Local energies for two bosons and an impurity on a star with four arms

The bonds ⟨ij⟩ are 1–2, 1–3, 1–4, 1–5. Two bosons hop with amplitude −t and an impurity with −t′. Two bosons on one site have energy U, and each boson on the impurity's site adds V. Enclose the lowest eigenvalue E₀ for
  (a) t = 2; t′ = 1; U = 8; V = 1
  (b) t = 1; t′ = 4; U = 2; V = −2

Bounds are rounded outwards (lower ones down, upper ones up). Percentages come from the rounded numbers as printed.

(a) Let ψ depend on the particles' sites, in the order named. No off-diagonal element is positive, so by Perron–Frobenius some ground state is nonnegative and has every symmetry. Up to the site permutations (2 3 4 5) and (2 3), and exchanging the bosons, the amplitudes (with their weights) are ψ₁ on [1,1,1] (1), ψ₂ on [1,1,2] (4), ψ₃ on [1,2,1] (8), ψ₄ on [1,2,2] (8), ψ₅ on [1,2,3] (24), ψ₆ on [2,2,1] (4), ψ₇ on [2,2,2] (4), ψ₈ on [2,2,3] (12), ψ₉ on [2,3,1] (12), ψ₁₀ on [2,3,2] (24), ψ₁₁ on [2,3,4] (24). The weight w counts the configurations that share an amplitude. H is symmetric for the squared norm Σ wψ², and ⟨H⟩ = Σ wψ(Hψ)/Σ wψ². On the amplitudes, H acts as
  (Hψ)₁ = 10ψ₁ − 4ψ₂ − 16ψ₃
  (Hψ)₂ = −ψ₁ + 8ψ₂ − 4ψ₄ − 12ψ₅
  (Hψ)₃ = −2ψ₁ + ψ₃ − ψ₄ − 3ψ₅ − 2ψ₆ − 6ψ₉
  (Hψ)₄ = −2ψ₂ − ψ₃ + ψ₄ − 2ψ₇ − 6ψ₁₀
  (Hψ)₅ = −2ψ₂ − ψ₃ − 2ψ₈ − 2ψ₁₀ − 4ψ₁₁
  (Hψ)₆ = −4ψ₃ + 8ψ₆ − ψ₇ − 3ψ₈
  (Hψ)₇ = −4ψ₄ − ψ₆ + 10ψ₇
  (Hψ)₈ = −4ψ₅ − ψ₆ + 8ψ₈
  (Hψ)₉ = −4ψ₃ − 2ψ₁₀ − 2ψ₁₁
  (Hψ)₁₀ = −2ψ₄ − 2ψ₅ − ψ₉ + ψ₁₀
  (Hψ)₁₁ = −4ψ₅ − ψ₉
The row sums are −10, −9, −13, −10, −11, 0, 5, 3, −8, −4, −5, so E₀ ≥ −13 (Gershgorin).

For any positive ψ, the lowest level is a weighted average of the entry-by-entry ratios Hψ/ψ, as the overlap of ψ with that nonnegative ground state shows. So the least ratio is a lower bound (Barta), while ⟨H⟩ is an upper bound. ψ = (6, 4, 6, 3, 4, 2, 1, 2, 4, 2, 3) gives Hψ = (−52, −34, −49, −25, −34, −15, −4, −2, −34, −16, −20), with ratios of about −8.67, −8.5, −8.17, −8.33, −8.5, −7.5, −4, −1, −8.5, −8, −6.67. The least gives E₀ ≥ −26/3 ≥ −8.6667, and ⟨H⟩ = (−312 − 544 − 2352 − 600 − 3264 − 120 − 16 − 48 − 1632 − 768 − 1440)/(36 + 64 + 288 + 72 + 384 + 16 + 4 + 48 + 192 + 96 + 216) = −1387/177 ≤ −7.8361.

ψ = (19, 12, 18, 10, 11, 6, 3, 4, 12, 6, 7) gives Hψ = (−146, −95, −147, −74, −90, −39, −16, −18, −98, −48, −56), with ratios of about −7.68, −7.92, −8.17, −7.4, −8.18, −6.5, −5.33, −4.5, −8.17, −8, −8. The least gives E₀ ≥ −90/11 ≥ −8.1819, and ⟨H⟩ = (−2774 − 4560 − 21168 − 5920 − 23760 − 936 − 192 − 864 − 14112 − 6912 − 9408)/(361 + 576 + 2592 + 800 + 2904 + 144 + 36 + 192 + 1728 + 864 + 1176) ≤ −7.9667.

Hence −8.1819 ≤ E₀ ≤ −7.9667, a gap of 2.7% of the trial energy's depth below the best unsymmetrized configuration (at 0). Numerically (uncertified) E₀ ≈ −7.9901, so the lower bound has 89% of the slack.

(b) Now
  (Hψ)₁ = −2ψ₁ − 16ψ₂ − 8ψ₃
  (Hψ)₂ = −4ψ₁ + 2ψ₂ − 2ψ₄ − 6ψ₅
  (Hψ)₃ = −ψ₁ − 2ψ₃ − 4ψ₄ − 12ψ₅ − ψ₆ − 3ψ₉
  (Hψ)₄ = −ψ₂ − 4ψ₃ − 2ψ₄ − ψ₇ − 3ψ₁₀
  (Hψ)₅ = −ψ₂ − 4ψ₃ − ψ₈ − ψ₁₀ − 2ψ₁₁
  (Hψ)₆ = −2ψ₃ + 2ψ₆ − 4ψ₇ − 12ψ₈
  (Hψ)₇ = −2ψ₄ − 4ψ₆ − 2ψ₇
  (Hψ)₈ = −2ψ₅ − 4ψ₆ + 2ψ₈
  (Hψ)₉ = −2ψ₃ − 8ψ₁₀ − 8ψ₁₁
  (Hψ)₁₀ = −ψ₄ − ψ₅ − 4ψ₉ − 2ψ₁₀
  (Hψ)₁₁ = −2ψ₅ − 4ψ₉
The row sums are −26, −10, −23, −11, −9, −16, −8, −4, −18, −8, −6, so E₀ ≥ −26.

ψ = (6, 3, 4, 2, 2, 2, 1, 1, 2, 1, 1) gives Hψ = (−92, −34, −54, −27, −23, −20, −14, −10, −24, −14, −12), with ratios of about −15.33, −11.33, −13.5, −13.5, −11.5, −10, −14, −10, −12, −14, −12. The least gives E₀ ≥ −46/3 ≥ −15.3334, and ⟨H⟩ = (−552 − 408 − 1728 − 432 − 1104 − 160 − 56 − 120 − 576 − 336 − 288)/(36 + 36 + 128 + 32 + 96 + 16 + 4 + 12 + 48 + 24 + 24) = −240/19 ≤ −12.6315.

ψ = (19, 8, 11, 6, 5, 4, 3, 2, 6, 4, 3) gives Hψ = (−254, −102, −147, −79, −64, −50, −34, −22, −78, −43, −34), with ratios of about −13.37, −12.75, −13.36, −13.17, −12.8, −12.5, −11.33, −11, −13, −10.75, −11.33. The least gives E₀ ≥ −254/19 ≥ −13.3685, and ⟨H⟩ = (−4826 − 3264 − 12936 − 3792 − 7680 − 800 − 408 − 528 − 5616 − 4128 − 2448)/(361 + 256 + 968 + 288 + 600 + 64 + 36 + 48 + 432 + 384 + 216) ≤ −12.7090.

Hence −13.3685 ≤ E₀ ≤ −12.7090, a gap of 6.2% of the trial energy's depth below the best unsymmetrized configuration (at −2). Numerically E₀ ≈ −12.8036, so the lower bound has 86% of the slack.